The lowest ¹D level of He, with all forces screened at κ = 0.04

Two electrons move in continuous space around a fixed nucleus of charge 2. In atomic units,
H = p₁²/2 + p₂²/2 − 2exp(−0.04r₁)/r₁ − 2exp(−0.04r₂)/r₂ + exp(−0.04r₁₂)/r₁₂.
The ¹D sector has L = 2, even parity and symmetry in the positions of 1 and 2. Its continuum starts at E∞, the screened 1s energy of He⁺. Enclose its lowest level E₁, relative to the binding energy B₁ = E∞ − E₁, taking the bound on E₂ from a homotopy.

Bounds and the final range are rounded outwards (lower ends down, upper ends up), but Ritz values along the path to the nearest. Gaps, shortfalls and margins come from the printed numbers, unless stated otherwise.

The start. Dropping exp(−0.04r₁₂)/r₁₂ leaves H(0), two electrons in −2exp(−0.04r)/r. Counting nodes in interval arithmetic gives −1.921184424 ≤ E∞ ≤ −1.921184423. Every other orbital lies above −0.43, and twice that exceeds E∞, so below E∞ one electron stays in 1s. Screening raises a level by between 0 and 0.08:
orbital | Coulomb | screened ≥ | Coulomb + 0.08
3d | −0.222222 | −0.150062 | −0.142222
4d | −0.125000 | −0.059762 | −0.045000
5d | −0.080000 | −0.022677 | 0
6d | −0.055556 | −0.006743 | 0.024444
There is no 7d level below −0.0008.
Adding E∞, the lowest ¹D levels of H(0) are at least −2.07125 (1s3d), −1.98095 (1s4d), −1.94387 (1s5d), −1.92793 (1s6d) and −1.92199 (all the rest).

The homotopy. H(t) = H(0) + t exp(−0.04r₁₂)/r₁₂ increases with t, so a lower bound on a level holds for all later t. Each step picks a t at which level j is still under the known bound ρ on level j + 1, and bounds level j by Temple's inequality, Eⱼ ≥ ⟨H⟩ − σ²/(ρ − ⟨H⟩), for a function of 125 terms with variance σ². It starts from H(0)'s level 5, and rounds each bound down:
t | known | ⟨H(t)⟩ | σ² | new
0.34 | E₅ ≥ −1.92199 | −1.922999 | 1.04e-6 | E₄ ≥ −1.92403
0.6 | E₄ ≥ −1.92403 | −1.925691 | 2.95e-6 | E₃ ≥ −1.92747
0.88 | E₃ ≥ −1.92747 | −1.929290 | 4.06e-6 | E₂ ≥ −1.93153
So the index falls from 5 to 2, and that level's Ritz value at t = 1 is −1.92592.

The lowest Ritz values along the path, in the homotopy's space of 125 terms, with – for those above E∞:
t | E₁ | E₂ | E₃ | E₄
0 | −2.07025 | −1.98045 | −1.94368 | −1.92786
0.25 | −2.02885 | −1.96135 | −1.93461 | −1.92405
0.5 | −1.99388 | −1.94578 | −1.92780 | −1.92175
0.75 | −1.96562 | −1.93396 | −1.92333 | –
1 | −1.94421 | −1.92592 | −1.92119 | –

Temple and Lehmann. Take the bound on E₂ as ρ = −1.93153. No level lies between E₁ and ρ, so (H − E₁)(H + 1.93153) ≥ 0. Any ψ with ⟨H⟩ < −1.93153 and variance σ² then gives E₁ ≥ ⟨H⟩ − σ²/(−1.93153 − ⟨H⟩). Temple's bound uses the lowest Rayleigh–Ritz function, and Lehmann's the function that maximizes the right-hand side, among
ψ = [w₂²P(Ω) + w₁w₂P(Ω − 2) + w₁²P(Ω − 4)] exp(−2r₁ − 0.43r₂) + [w₂²P(Ω − 2) + w₁w₂P(Ω − 3)] exp(−2r₁ − 2r₂) + (1 ↔ 2),
where wⱼ = xⱼ + iyⱼ, and each P(n) is any polynomial of degree n in r₁, r₂, r₁₂ (absent for n < 0). The table gives the Ritz upper bound, that function's variance, the two lower bounds, and the gap from Lehmann to Ritz.
Ω | terms | Ritz | σ² | Temple | Lehmann | gap/B₁ | seconds
0 | 1 | −1.9377 | 9.35e-4 | −2.09 | −2.09 | 6.6 | 0.04
1 | 4 | −1.9433 | 1.47e-4 | −1.956 | −1.955 | 0.51 | 0.07
2 | 12 | −1.94408 | 7.32e-5 | −1.9500 | −1.9477 | 0.16 | 0.3
3 | 29 | −1.94419 | 1.79e-5 | −1.9457 | −1.94509 | 0.039 | 0.7
4 | 59 | −1.944207 | 2.64e-6 | −1.94442 | −1.94432 | 0.0049 | 1
5 | 107 | −1.9442090 | 2.48e-7 | −1.944229 | −1.9442183 | 4.0e-4 | 3
6 | 177 | −1.94420914 | 2.36e-8 | −1.9442111 | −1.94420980 | 2.9e-5 | 7
Interval arithmetic certifies −1.94420980 ≤ E₁ ≤ −1.94420914, and the upper bound gives the scale B₁ ≈ 0.02302.

A certificate of 8 terms:
ψ = (1 + 0.13r₂ + 0.084r₁₂ − 0.015r₁r₂ + 0.015r₁r₁₂ − 0.007r₁₂² + 0.0013r₂³ + 0.00019r₁₂³) w₂² exp(−2r₁ − 0.43r₂) + (1 ↔ 2)
has ⟨H⟩ ≈ −1.94409 and σ² ≈ 2.97e-5. Subtracting 2.97e-5/0.01256 gives E₁ ≥ −1.9465, which is 0.10 B₁ short of the upper bound. Refitting without each term in turn, with unrounded coefficients, multiplies the shortfall by 3.9, 1.9, 1.8, 1.6, 1.6, 1.5, 3.1, 1.3.

Where the slack in E₁ is. By quadrature, each range of the larger distance holds these shares of the Ritz function's probability and variance:
max(r₁, r₂) | probability at Ω = 5 | σ² at Ω = 2 | σ² at Ω = 5
below 0.2 | < 0.1% | < 0.1% | 0.2%
0.2 to 2 | 0.1% | 43.4% | 55.9%
2 to 10 | 43.3% | 43.1% | 30.7%
10 to 30 | 56.5% | 13.4% | 11.1%
above 30 | 0.1% | 0.1% | 2.1%

What the starting level buys:
start at t = 0 | steps in t | E₂ ≥ | margin over E₁'s upper bound, in B₁
E₂ ≥ −1.98095 | none | −1.98095 | too low
E₃ ≥ −1.94387 | 0.475 | −1.95022 | too low
E₄ ≥ −1.92793 | 0.41, 0.745 | −1.93693 | 0.32
E₅ ≥ −1.92199 | 0.34, 0.6, 0.88 | −1.93153 | 0.55

What follows. One unit of energy is about 27.211 eV, and the approximate values come from the lower ends. The last 2 columns show how far each lower bound falls short of the best upper one, divided by that level's scale.
k | Bₖ | ≈ Bₖ in eV | H(0) | Lehmann
1 | 0.02302471 to 0.02302538 | 0.627 | 5.5 | 2.9e-5
The second ¹D level is bound by at most 0.011.